Bounding an observable with 2-RDM conditions: one C≡N bond and one lone pair of acrylonitrile with its C3–N bond stretched to 1.65 Å

Acrylonitrile (C₃H₃N, SMILES C=CC#N, with its heavy atoms numbered from the left), with its C3–N bond stretched from 1.15 to 1.65 Å. It lies in the xy plane. We keep 8 electrons in 7 atom-centred combinations of RHF/6-31G* orbitals, and freeze the other 20. They are 1 = s(N), 2 = sp(C3→N), 3 = sp(N→C3), 4 = p(C3), 5 = p(N), 6 = pz(C3), 7 = pz(N).

H = Σ h_pq E_pq + ½ Σ (pq|rs)(E_pq E_rs − δ_qr E_ps), where E_pq = a_p†a_q + b_p†b_q, and a and b annihilate up and down electrons. Our bounds are for this finite model, defined by these rounded integrals, with h_pq = h_qp, (pq|rs) = (qp|rs) = (rs|pq) and all others zero. Repulsion integrals under 2 were replaced by their mean field. All energies are in millihartree.
h11 = −4203, h22 = −3474, h33 = −4180, h44 = −2821, h55 = −3828, h66 = −2752, h77 = −3759, h12 = −130, h13 = −308, h15 = 1, h23 = −254, h25 = −1, h34 = −2, h35 = 2, h45 = −15, h67 = −33
(11|11) = 722, (11|22) = 335, (11|33) = 662, (11|44) = 270, (11|55) = 651, (11|66) = 265, (11|77) = 637, (22|22) = 763, (22|33) = 450, (22|44) = 594, (22|55) = 367, (22|66) = 577, (22|77) = 364, (33|33) = 837, (33|44) = 340, (33|55) = 664, (33|66) = 332, (33|77) = 650, (44|44) = 600, (44|55) = 298, (44|66) = 525, (44|77) = 293, (55|55) = 680, (55|66) = 286, (55|77) = 599, (66|66) = 568, (66|77) = 292, (77|77) = 652
(12|12) = 6, (13|13) = 97, (15|15) = 125, (17|17) = 121, (23|23) = 11, (24|24) = 90, (25|25) = 2, (26|26) = 86, (27|27) = 2, (34|34) = 2, (35|35) = 50, (36|36) = 2, (37|37) = 48, (45|45) = 5, (46|46) = 29, (57|57) = 33, (67|67) = 5
(11|12) = 25, (11|13) = −44, (11|23) = −30, (11|45) = −18, (11|67) = −16, (22|12) = −30, (22|13) = 64, (22|23) = 14, (22|45) = −9, (22|67) = −8, (33|12) = 10, (33|13) = 75, (33|23) = −15, (33|45) = −12, (33|67) = −10, (44|12) = −26, (44|13) = 42, (44|23) = 5, (44|45) = −15, (44|67) = −13, (55|12) = 13, (55|13) = 27, (55|23) = −19, (55|45) = −14, (55|67) = −11, (66|12) = −26, (66|13) = 41, (66|23) = 4, (66|45) = −13, (66|67) = −14, (77|12) = 12, (77|13) = 27, (77|23) = −18, (77|45) = −13, (77|67) = −12
(12|13) = −14, (13|23) = 13, (13|45) = 4, (13|67) = 4, (14|15) = −7, (14|24) = −7, (15|24) = 16, (15|25) = 4, (15|34) = 6, (15|35) = 35, (16|17) = −6, (16|26) = −7, (17|26) = 15, (17|27) = 4, (17|36) = 6, (17|37) = 34, (23|45) = 5, (23|67) = 4, (24|25) = 4, (24|34) = 6, (24|35) = 14, (25|34) = 2, (26|27) = 3, (26|36) = 6, (26|37) = 13, (27|36) = 2, (34|35) = 3, (36|37) = 3, (45|67) = 3, (46|57) = 3

We want two-sided bounds on A = q2q3, a charge correlation of sp(C3→N) and sp(N→C3), in the lowest singlet. Which conditions matter for it? The variational 2-RDM (two-electron reduced density matrix) lower bound, or bootstrap, is a semidefinite program. Its unknowns are the one- and two-body moments (expectation values), and it minimizes ⟨H⟩ under conditions that the true state meets. The moments that it finds, the minimizer, need not be those of any state. They can be taken real, and averaged over spin rotations and the changes of orbitals' signs that leave H unchanged. We start with the sum rules ⟨N⟩ = 8, ⟨E_pq N⟩ = 8⟨E_pq⟩ and ⟨S²⟩ = 0, and with ⟨O†O⟩ ≥ 0 for every O that removes two electrons (the P condition), adds two (Q) or moves one (G). To bound A, we minimize ⟨A⟩ or ⟨−A⟩ instead, with the ceiling ⟨H⟩ ≤ −17567.53, which is just above the energy of the trial state. At each step we try further conditions, going on to larger ones, up to a limit, if none gains much. We shortlist them by their results, and from that list keep the cheapest that narrows the range at least half as much as the best. Tables also give the gain in the energy bound.

For orbital 1, say, α1 = a1†a1, β1 = b1†b1, α1′ = 1 − α1, n1 = E11, m1 = 2 − n1, q1 = n1 − 1, S1 is its spin, and s1 projects on single occupation. A configuration lists the number of electrons in each orbital. We compare with a trial state, here the lowest singlet eigenvector, at −17567.541. Its main configurations, with their weights rounded down, are 2111111 28.5%, 2111102 9.8%, 2110211 9.2%, 2021111 7.9%, 2201111 7.8%, 2201102 6.9%. Numbers are computed in floating point unless they are called proved. Proved bounds are rounded outwards. Unproved energies and gains can be off by 1 in their last digit, as we round them so that they add up. Working uses the printed numbers, an expectation value given without working uses the unrounded moments, and a 0 may be a small number rounded.

The trial state has ⟨A⟩ = −0.4032. Adding λA to H, made Hermitian, would change its energy by λ⟨A⟩ − ½χλ² to second order, with χ = 0.438 per hartree. So actual states with a small extra energy g can shift ⟨A⟩ by about √(2χg). P, Q and G bound the energy by −17583.108, which is g = 15.578 below the ceiling, and that suggests a range of ±0.1168. Diagonalizing H + λA for all λ shows that actual singlet states within that g shift it by −0.1189 and +0.1133 at most.

Step 1. The range is −0.5561 to −0.2697, a width of 0.2864. We always look at the end that is further from the trial state's value. Here that is the lower end, the minimizer of ⟨A⟩. We show a few of the moments, rounded, in units of 10⁻³. We mostly pick ones that differ a lot from the trial state's, or that A or a test below depends on.
moment | meaning | trial state | minimizer
q2 | excess electrons in sp(C3→N) | 106 | 171
q3 | excess electrons in sp(N→C3) | −101 | −166
s3 | sp(N→C3) singly occupied | 588 | 440
q2q3 | excess electrons in sp(C3→N) times excess electrons in sp(N→C3) | −403 | −556
q2q7 | excess electrons in sp(C3→N) times excess electrons in pz(N) | 80 | 154
S2·S3 | spin correlation of sp(C3→N) and sp(N→C3) | −425 | −325
E31 | an electron from s(N) to sp(N→C3) | −13 | 3
Against the trial state, the minimizer changes the terms of H that move no electrons by −2.47. Among the others, it saves most on moving an electron from s(N) to sp(N→C3) (−6.94), then a pair from sp(C3→N) to p(C3) (−3.62), then a pair from sp(C3→N) to pz(C3) (−3.26).

In the first two steps we search separately for broken equations ⟨[H, E_pq]⟩ = 0, and may reserve a numbered test for one of them, even if other kinds of test promise more. To find the other numbered tests, we scan thousands of simple inequalities at the minimizer, and pick a few that it breaks, favouring short ones with a large estimated gain. For contrast, we sometimes add one that it meets.

(1) An eigenstate's energy doesn't change to first order when sp(C3→N) is rotated into sp(N→C3), so ⟨[H, E32]⟩ = 0. We write out the commutator's largest terms, with the moments as plain numbers, and add the others last.
⟨[H, E32]⟩ = ⟨−350 E32 + 365 E32n3 + 291 E32m2 − 334.5 q2 + 334.5 q3 + 297 E32q5 − 254 E32q4 + …⟩ = −350(0.9066) + 365(0.3811) + 291(0.3769) − 334.5(0.1711) + 334.5(−0.1663) + 297(0.1722) − 254(−0.1745) + 58.19 ≈ −27.73, which is impossible.

Erdahl's T2 condition is ⟨O†O + OO†⟩ ≥ 0 for any sum O of products of a creator followed by two annihilators. The three-body terms cancel.
(2) This tests the amplitude for moving two electrons from sp(C3→N) and sp(N→C3) to pz(C3) and pz(N) with the T2 operators u = a7†a2a3, v = b2†a2b6 and w = b7†b2a3, writing (u,v) for ⟨u†v + vu†⟩.
(u,u) = ⟨α2α3α7′ + α2′α3′α7⟩ = ⟨α7 + α2α3 − α2α7 − α3α7⟩ = 592 + 4 − 359 − 234 = 3
(v,v) = ⟨α2β2′β6 + α2′β2β6′⟩ = ⟨β2 − α2β2 + α2β6 − β2β6⟩ = 586 − 365 + 192 − 227 = 186
(w,w) = ⟨β2α3β7′ + β2′α3′β7⟩ = ⟨β7 + β2α3 − β2β7 − α3β7⟩ = 592 + 221 − 359 − 198 = 256
(u,v) = ⟨a7†b6†b2a3⟩ = 28
(u,w) = ⟨a2†b7†b2a7⟩ = 36
(v,w) = 0
For O = 7u − v − w, (O,O) = 49(3) + 186 + 256 − 14(28) − 14(36) + 2(0) = −307, which is impossible. The trial state gives 421.

T1 is like T2, but for products of three annihilators.
(3) This tests the amplitude for moving two electrons from sp(C3→N) and sp(N→C3) to pz(C3) and pz(N) with the T1 operators u = a2a3b6, v = a6b6a7 and w = b2a3a6.
(u,u) = ⟨α2α3β6 + α2′α3′β6′⟩ = ⟨1 − α2 − α3 − β6 + α2α3 + α2β6 + α3β6⟩ = 1000 − 586 − 417 − 411 + 4 + 192 + 221 = 3
(v,v) = ⟨α6β6α7 + α6′β6′α7′⟩ = ⟨1 − α6 − β6 − α7 + α6β6 + α6α7 + β6α7⟩ = 1000 − 411 − 411 − 592 + 93 + 9 + 312 = 0
(w,w) = ⟨β2α3α6 + β2′α3′α6′⟩ = ⟨1 − β2 − α3 − α6 + β2α3 + β2α6 + α3α6⟩ = 1000 − 586 − 417 − 411 + 221 + 192 + 185 = 184
(u,v) = ⟨−a6†a7†a3a2⟩ = 1
(u,w) = ⟨−a2†b6†b2a6⟩ = 35
(v,w) = ⟨a7†b6†b2a3⟩ = 28
For O = 4u + 4v − w, (O,O) = 16(3) + 16(0) + 184 + 32(1) − 8(35) − 8(28) = −240, which is impossible. The trial state gives 175.

Three sets in braces give the orbitals for each of O's three factors. Doublet or quartet limits O to that spin. A triangle inequality says that the probabilities of an occupation pattern on three spin orbitals and of its opposite have a nonnegative sum. The Brillouin conditions are ⟨[H, E_pq]⟩ = 0, which holds in any eigenstate.
A condition's cost is its number of Lagrange multipliers: one for an equation or inequality, and r(r + 1)/2 for each spin block with r rows, which makes 3724 for P, Q and G.
To search for good orbitals for a type of condition, we estimate the gains of many choices for the end that we look at, solve with up to three of the most promising, and list the best for that end. Other candidates may just take the orbitals of a numbered test. In all we solve with 19 conditions, and list 10. From a long list like this one we also drop some at random, but never the best of all for that end.
condition | cost | energy gain | least ⟨A⟩ | greatest ⟨A⟩ | width
(3) alone | 1 | 0.000 | −0.5512 | −0.2697 | 0.2815
(1) alone | 1 | 0.000 | −0.5544 | −0.2708 | 0.2836
(2) alone | 1 | 0.000 | −0.5493 | −0.2697 | 0.2796
(3) with any coefficients | 6 | 0.036 | −0.5501 | −0.2697 | 0.2804
Brillouin conditions | 21 | 0.000 | −0.5523 | −0.2730 | 0.2793
T2 on {2,7}†{2}{3,6} | 46 | 0.000 | −0.5481 | −0.2697 | 0.2784
T2 on {4,5,6,7}†{2,3}{2,3} | 146 | 0.046 | −0.5334 | −0.2702 | 0.2632
quartet T2 on {1,2,3,4,5}†{2,4,5}{3,4,5} | 465 | 0.087 | −0.5424 | −0.2734 | 0.2690
T1 on {4,5}{2,3,5}{1,2,3,4} | 480 | 0.315 | −0.5385 | −0.2746 | 0.2639
all triangle inequalities | 728 | 0.000 | −0.5561 | −0.2697 | 0.2864
The Brillouin conditions close 0% of the energy gap, and 2% of the range. We keep T2 on {4,5,6,7}†{2,3}{2,3}.

Step 2. We look at the upper end, the minimizer of ⟨−A⟩. The unit is now 10⁻⁴.
moment | meaning | trial state | minimizer
s3 | sp(N→C3) singly occupied | 5879 | 7051
q2q3 | excess electrons in sp(C3→N) times excess electrons in sp(N→C3) | −4032 | −2702
S2·S3 | spin correlation of sp(C3→N) and sp(N→C3) | −4246 | −5165
S2·S4 | spin correlation of sp(C3→N) and p(C3) | 468 | 679
E21 | an electron from s(N) to sp(C3→N) | 301 | 488

(4) This tests the spins and occupations of sp(C3→N), sp(N→C3) and p(C3) with the T2 operators u = b2†a2a3, v = b4†a3a4 and w = b6†a3a6.
(u,u) = ⟨α2β2′α3 + α2′β2α3′⟩ = ⟨β2 − α2β2 + α2α3 − β2α3⟩ = 5299 − 1805 + 120 − 3564 = 50
(v,v) = ⟨α3α4β4′ + α3′α4′β4⟩ = ⟨β4 + α3α4 − α3β4 − α4β4⟩ = 4270 + 1852 − 2348 − 827 = 2947
(w,w) = ⟨α3α6β6′ + α3′α6′β6⟩ = ⟨β6 + α3α6 − α3β6 − α6β6⟩ = 4340 + 1923 − 2371 − 995 = 2897
(u,v) = ⟨a2†b4†b2a4⟩ = −453
(u,w) = ⟨a2†b6†b2a6⟩ = −422
(v,w) = ⟨−a4†b6†b4a6⟩ = 485
For O = 7u + v + w, (O,O) = 49(50) + 2947 + 2897 + 14(−453) + 14(−422) + 2(485) = −2986, which is impossible. The trial state gives 3377.

(5) This tests the amplitude for moving a pair from sp(C3→N) to sp(N→C3) with the T1 operators u = a4b4a5, v = a2b2a5 and w = a3b3a5.
(u,u) = ⟨α4β4α5 + α4′β4′α5′⟩ = ⟨1 − α4 − β4 − α5 + α4β4 + α4α5 + β4α5⟩ = 41
(v,v) = ⟨α2β2α5 + α2′β2′α5′⟩ = ⟨1 − α2 − β2 − α5 + α2β2 + α2α5 + β2α5⟩ = 1697
(w,w) = ⟨α3β3α5 + α3′β3′α5′⟩ = ⟨1 − α3 − β3 − α5 + α3β3 + α3α5 + β3α5⟩ = 1226
(u,v) = ⟨a4†b4†b2a2⟩ = −217
(u,w) = ⟨a4†b4†b3a3⟩ = −24
(v,w) = ⟨a3†b3†b2a2⟩ = 1290
For O = 2u + v − w, (O,O) = 4(41) + 1697 + 1226 + 4(−217) − 4(−24) − 2(1290) = −265, which is impossible. The trial state gives 533.

(6) Let T = S1 + S2 + S3, the spin of s(N), sp(C3→N) and sp(N→C3), and X = s3 − s1 − s2. If just 3 is singly occupied, X = 1 and a spin is left over, so T² ≥ ¾. Otherwise X ≤ 0. So T² ≥ ¾X.
⟨T² − ¾X⟩ = ⟨(3/2) s1 + (3/2) s2 + 2 S1·S2 + 2 S1·S3 + 2 S2·S3⟩ = (3/2)(48) + (3/2)(6989) + 2(−13) + 2(−33) + 2(−5165) = 133.5, so it holds. The trial state gives 313.

T2′ extends T2 by letting each of its two squares add its own single annihilators, on any of the same orbitals, to O. Braces limit O to some orbitals. We can ask that a few orbitals have a positive reduced density matrix, with only the electron numbers and spins that the other orbitals can complete. Its higher moments are new unknowns, shared with any other condition on those orbitals.
We solve with 23 conditions, and list 10.
condition | cost | energy gain | least ⟨A⟩ | greatest ⟨A⟩ | width
(4) alone | 1 | 0.000 | −0.5334 | −0.2720 | 0.2614
(5) with any coefficients | 6 | 0.030 | −0.5333 | −0.2705 | 0.2628
Brillouin conditions | 21 | 0.000 | −0.5291 | −0.2734 | 0.2557
density matrix of {1,2,3} | 105 | 1.214 | −0.5279 | −0.2735 | 0.2544
quartet T1 on {2,3,4,5,6,7} | 210 | 0.415 | −0.5314 | −0.2703 | 0.2611
doublet T2 on {1,2,3}†{6,7}{1,2,3} | 666 | 0.697 | −0.5297 | −0.2766 | 0.2531
T2′ on {2,3}†{2,3,4}{3,4,5} | 744 | 0.249 | −0.5304 | −0.2774 | 0.2530
T1 on {1,2,3,6,7} | 875 | 0.892 | −0.5269 | −0.2755 | 0.2514
density matrices of {2,3,4,5} and {2,3,6,7} | 1804 | 2.436 | −0.5131 | −0.2951 | 0.2180
T2′ on {2,3,4,5}†{2,3}{2,3,4,5} | 1806 | 0.430 | −0.5270 | −0.2778 | 0.2492
We keep the density matrices of {2,3,4,5} and {2,3,6,7}.

Step 3. We look at the lower end, the minimizer of ⟨A⟩. The unit is now 10⁻³.
moment | meaning | trial state | minimizer
s3 | sp(N→C3) singly occupied | 588 | 480
q2q3 | excess electrons in sp(C3→N) times excess electrons in sp(N→C3) | −403 | −513
S2·S3 | spin correlation of sp(C3→N) and sp(N→C3) | −425 | −350
E31 | an electron from s(N) to sp(N→C3) | −13 | 1
E31² | a pair from s(N) to sp(N→C3) | −34 | −59

The stability condition is ⟨[O†, [H, O]]⟩ ≥ 0 for every combination O of the E_pq, which keeps N and S and so can't lower the energy.
We solve with 27 conditions, and list 10.
condition | cost | energy gain | least ⟨A⟩ | greatest ⟨A⟩ | width
Brillouin conditions | 21 | 0.004 | −0.5096 | −0.2976 | 0.2120
T2 on {1,2} | 39 | 0.000 | −0.5131 | −0.2951 | 0.2180
density matrix of {1,2,3,5} | 902 | 1.961 | −0.5013 | −0.3004 | 0.2009
stability condition | 1225 | 0.000 | −0.5131 | −0.2951 | 0.2180
quartet T2 on {1,2,3,4,5} | 1275 | 0.368 | −0.5108 | −0.2966 | 0.2142
T1 on {1,2,3,5,6,7} | 2695 | 0.462 | −0.5074 | −0.2963 | 0.2111
T2′ on {3,4,5,6,7}†{4,5}{3,4,5,7} | 2810 | 0.506 | −0.5110 | −0.2968 | 0.2142
all of T1 | 6958 | 2.374 | −0.4945 | −0.3035 | 0.1910
T2′ on {1,3,4,5,7}†{3,5,7}{2,4,5,7} | 7363 | 0.963 | −0.5089 | −0.2987 | 0.2102
T2′ on {1,2,4,6}†{3,4,5,6}{1,2,4,6,7} | 14907 | 3.394 | −0.4926 | −0.3047 | 0.1879
We keep the density matrix of {1,2,3,5}.

Step 4. We look at the upper end, the minimizer of ⟨−A⟩. The unit is now 10⁻⁴.
moment | meaning | trial state | minimizer
s2 | sp(C3→N) singly occupied | 5870 | 6836
s3 | sp(N→C3) singly occupied | 5879 | 6849
q2q3 | excess electrons in sp(C3→N) times excess electrons in sp(N→C3) | −4032 | −3004
E21 | an electron from s(N) to sp(C3→N) | 301 | 497
E32² | a pair from sp(C3→N) to sp(N→C3) | 3457 | 2669

We solve with 23 conditions, and list 10.
condition | cost | energy gain | least ⟨A⟩ | greatest ⟨A⟩ | width
Brillouin conditions | 21 | 0.005 | −0.4985 | −0.3027 | 0.1958
T2′ on {4,5}†{5,6}{4,6,7} | 520 | 0.106 | −0.5006 | −0.3008 | 0.1998
T2 on {4,5,6,7}†{4,6}{4,5,7} | 1200 | 0.256 | −0.5003 | −0.3019 | 0.1984
quartet T2 on {2,4,5,6,7} | 1275 | 0.231 | −0.5004 | −0.3017 | 0.1987
T1 on {3,4,7}{2,3,4,6}{3,4,5,6,7} | 1730 | 0.239 | −0.4999 | −0.3016 | 0.1983
T1 on {2,3,4,5,6,7} | 2695 | 0.726 | −0.4980 | −0.3047 | 0.1933
quartet T2 on {2,3,4,5,6,7} | 4095 | 1.816 | −0.4936 | −0.3110 | 0.1826
all of T1 | 6958 | 1.764 | −0.4906 | −0.3091 | 0.1815
T2′ on {2,3,4,5,6} | 10455 | 1.668 | −0.4931 | −0.3062 | 0.1869
quartet T2 | 10878 | 2.546 | −0.4891 | −0.3157 | 0.1734
We keep quartet T2 on {2,3,4,5,6,7}.

Step 5. We look at the upper end, the minimizer of ⟨−A⟩.
moment | meaning | trial state | minimizer
s2 | sp(C3→N) singly occupied | 5870 | 6737
s3 | sp(N→C3) singly occupied | 5879 | 6745
q2q3 | excess electrons in sp(C3→N) times excess electrons in sp(N→C3) | −4032 | −3110
E21 | an electron from s(N) to sp(C3→N) | 301 | 489
E32² | a pair from sp(C3→N) to sp(N→C3) | 3457 | 2753

We solve with 14 conditions, and list 8.
condition | cost | energy gain | least ⟨A⟩ | greatest ⟨A⟩ | width
Brillouin conditions | 21 | 0.006 | −0.4910 | −0.3131 | 0.1779
density matrices of {1,2,4}, {1,2,6} and {1,2,7} | 315 | 0.000 | −0.4936 | −0.3110 | 0.1826
T2 on {1,2,3}†{4,5}{1,2,3} | 837 | 0.098 | −0.4932 | −0.3119 | 0.1813
density matrix of {2,4,5,6} | 902 | 1.386 | −0.4857 | −0.3172 | 0.1685
T1 on {1,2,3,4,6,7} | 2695 | 0.109 | −0.4926 | −0.3119 | 0.1807
T2′ on {1,2,6,7}†{1,2,3,7}{1,3,6,7} | 6073 | 0.173 | −0.4929 | −0.3121 | 0.1808
T2 on {1,2,3,6,7}†{1,2,3}{1,2,6,7} | 6085 | 0.319 | −0.4924 | −0.3130 | 0.1794
all of T1 | 6958 | 0.758 | −0.4889 | −0.3152 | 0.1737
We keep the density matrix of {2,4,5,6}.

In one more step we solve with 11 conditions, but the one that we would keep narrows the range by only 6%. We stop without it.

For comparison, we add whole conditions to P, Q and G in place of ours.
condition | cost | energy gap | width | width with the Brillouin conditions too
all of T1 | 6958 | 11.255 | 0.2017 | 0.1967
all of T2′ | 74781 | 2.942 | 0.1035 | 0.1013

For the conditions that we kept, the Lagrange multipliers write A and −A as constants plus terms with nonnegative expectation values (sum-of-squares certificates, too long to print). Rounding them and the trial state, checking in exact arithmetic and rounding the result outwards proves −0.4857 ≤ ⟨A⟩ ≤ −0.3171.